The order of the levels of a sum of two powers

In the continuum in three dimensions, H = −∇² + V(r) (ħ = 1, mass ½), with V(r) = r^(1/3) − 1/r. A level's label starts with its number of radial nodes plus one. In what order do the lowest levels come, and how short a proof does each step have?

Bounds are rounded outwards (lower ones down, upper ones up), and each staircase's heights away from the curve that it bounds, sometimes with an extra margin. Gaps between levels come from the printed numbers.

At a fixed energy ε, w = √r times the radial function obeys w″ = Qw in the variable ln r, with Q = (ℓ + ½)² + r²(V − ε). By Sturm's theorem its zeros count the sector's levels below ε, and raising Q can only remove zeros. So a staircase above Q can prove that one level is below ε, and a staircase below Q that the next is above. The table lists consecutive levels from a validated integration, with the running number of states, not counting spin. It then gives the uncertified kinetic energy, the gap to the next level, between the middles of their intervals and relative to the lower one's kinetic energy, a separating ε, and the fewest steps found for the two staircases, with at most 60 each and round radii.

level | E between | states | ⟨T⟩ | gap | ε | steps
1s | 1.0171 and 1.0172 | 1 | 0.576 | 105% | 1.4 | 5 + 3
1p | 1.6191 and 1.6192 | 4 | 0.413 | 29% | 1.66 | 18 + 16
2s | 1.7398 and 1.7399 | 5 | 0.441 | 41% | 1.87 | 12 + 6
1d | 1.9203 and 1.9204 | 10 | 0.393 | 25% | 1.97 | 11 + 16
2p | 2.0198 and 2.0199 | 13 | 0.409 | 21% | 2.06 | 25 + 34
3s | 2.1076 and 2.1077 | 14 | 0.431 | 5.9% | – | none found
1f | 2.1329 and 2.1330 | 21 | 0.394 | 21% | 2.16 | 15 + 11
2d | 2.2156 and 2.2157 | 26 | 0.406 | 20% | 2.26 | 18 + 31
3p | 2.2952 and 2.2953 | 29 | 0.420 | – | – | –

Two of these pairs of staircases are written out below. On a step of height ±k², let a be k times its length in ln r. Then y = w′/w becomes k(y + k tanh a)/(k + y tanh a) for +k², and k(y − k tan a)/(k + y tan a) for −k². A finite first step starts w at y = k, and the last step adds a zero if it's entered with y < −k. A wall is an infinitely high step, which starts w at zero or ends the count. Each row gives the radius where a step ends, its height (proved in interval arithmetic), a, the new y and the zeros so far. The proof itself uses unrounded a and y.

For 1d < 1.97, Q = 6.25 − r − 1.97r² + r^(7/3), and a staircase above Q must give at least one zero:
r | height | a | y | zeros
1.85 | 6.26 | – | 2.502 | 0
2.6 | 1.86 | 0.4641 | 1.723 | 0
3.2 | −0.37 | 0.1263 | 1.210 | 0
3.8 | −2.03 | 0.2448 | 0.7048 | 0
4.5 | −3.46 | 0.3145 | 0.08878 | 0
6.4 | −4.71 | 0.7644 | −1.917 | 0
7.3 | −2.65 | 0.2142 | −3.053 | 0
8.3 | 1.72 | 0.1684 | −4.634 | 0
9.7 | 11.86 | 0.5368 | −8.663 | 0
13 | 57.7 | 2.224 | 10.89 | 1
∞ | wall | – | – | 1

For 2p > 1.97, Q = 2.25 − r − 1.97r² + r^(7/3), and a staircase below Q must give at most one zero:
r | height | a | y | zeros
0.66 | 1.11 | – | 1.054 | 0
0.98 | 0.33 | 0.2271 | 0.8385 | 0
1.25 | −0.4 | 0.1539 | 0.6141 | 0
1.5 | −1.11 | 0.1921 | 0.3675 | 0
1.75 | −1.85 | 0.2097 | 0.07383 | 0
2.05 | −2.75 | 0.2624 | −0.3672 | 0
2.35 | −3.64 | 0.2606 | −0.9232 | 0
2.75 | −4.81 | 0.3447 | −2.015 | 0
3.3 | −6.3 | 0.4576 | −5.378 | 0
6.8 | −9.45 | 2.223 | −0.4098 | 1
7.6 | −8.04 | 0.3154 | −1.401 | 1
8.3 | −5.58 | 0.2081 | −2.172 | 1
9.1 | −2.29 | 0.1392 | −2.984 | 1
10 | 2.9 | 0.1606 | −3.763 | 1
11.5 | 10.69 | 0.4570 | −4.657 | 1
∞ | 28.72 | – | k ≈ 5.359 | 1

For 1f < 2.16, Q = 12.25 − r − 2.16r² + r^(7/3), and a staircase above Q must give at least one zero:
r | height | a | y | zeros
2.45 | 12.26 | – | 3.501 | 0
3.3 | 4.93 | 0.6613 | 2.502 | 0
3.9 | 1.65 | 0.2146 | 1.965 | 0
4.4 | −0.56 | 0.09027 | 1.533 | 0
4.9 | −2.24 | 0.1611 | 1.106 | 0
5.5 | −3.73 | 0.2231 | 0.5907 | 0
6.1 | −5.19 | 0.2359 | 0.04059 | 0
7.8 | −6.23 | 0.6136 | −1.698 | 0
8.5 | −4.86 | 0.1895 | −2.488 | 0
9.2 | −2.41 | 0.1229 | −3.341 | 0
10 | 1.7 | 0.1087 | −4.429 | 0
11 | 9 | 0.2859 | −6.101 | 0
12.5 | 24.88 | 0.6376 | −10.58 | 0
16 | 88.37 | 2.321 | 13.08 | 1
∞ | wall | – | – | 1

For 2d > 2.16, Q = 6.25 − r − 2.16r² + r^(7/3), and a staircase below Q must give at most one zero:
r | height | a | y | zeros
1.65 | 1.9 | – | 1.378 | 0
2.3 | −0.5 | 0.2349 | 0.8246 | 0
2.75 | −2.3 | 0.2710 | 0.3503 | 0
3.2 | −4 | 0.3031 | −0.2609 | 0
3.7 | −5.9 | 0.3526 | −1.202 | 0
4.5 | −8.6 | 0.5740 | −4.217 | 0
8.9 | −12.9 | 2.449 | −0.6280 | 1
9.9 | −9.6 | 0.3299 | −1.815 | 1
11 | −5 | 0.2356 | −2.921 | 1
12.5 | 2.9 | 0.2177 | −4.042 | 1
∞ | 18.8 | – | k ≈ 4.336 | 1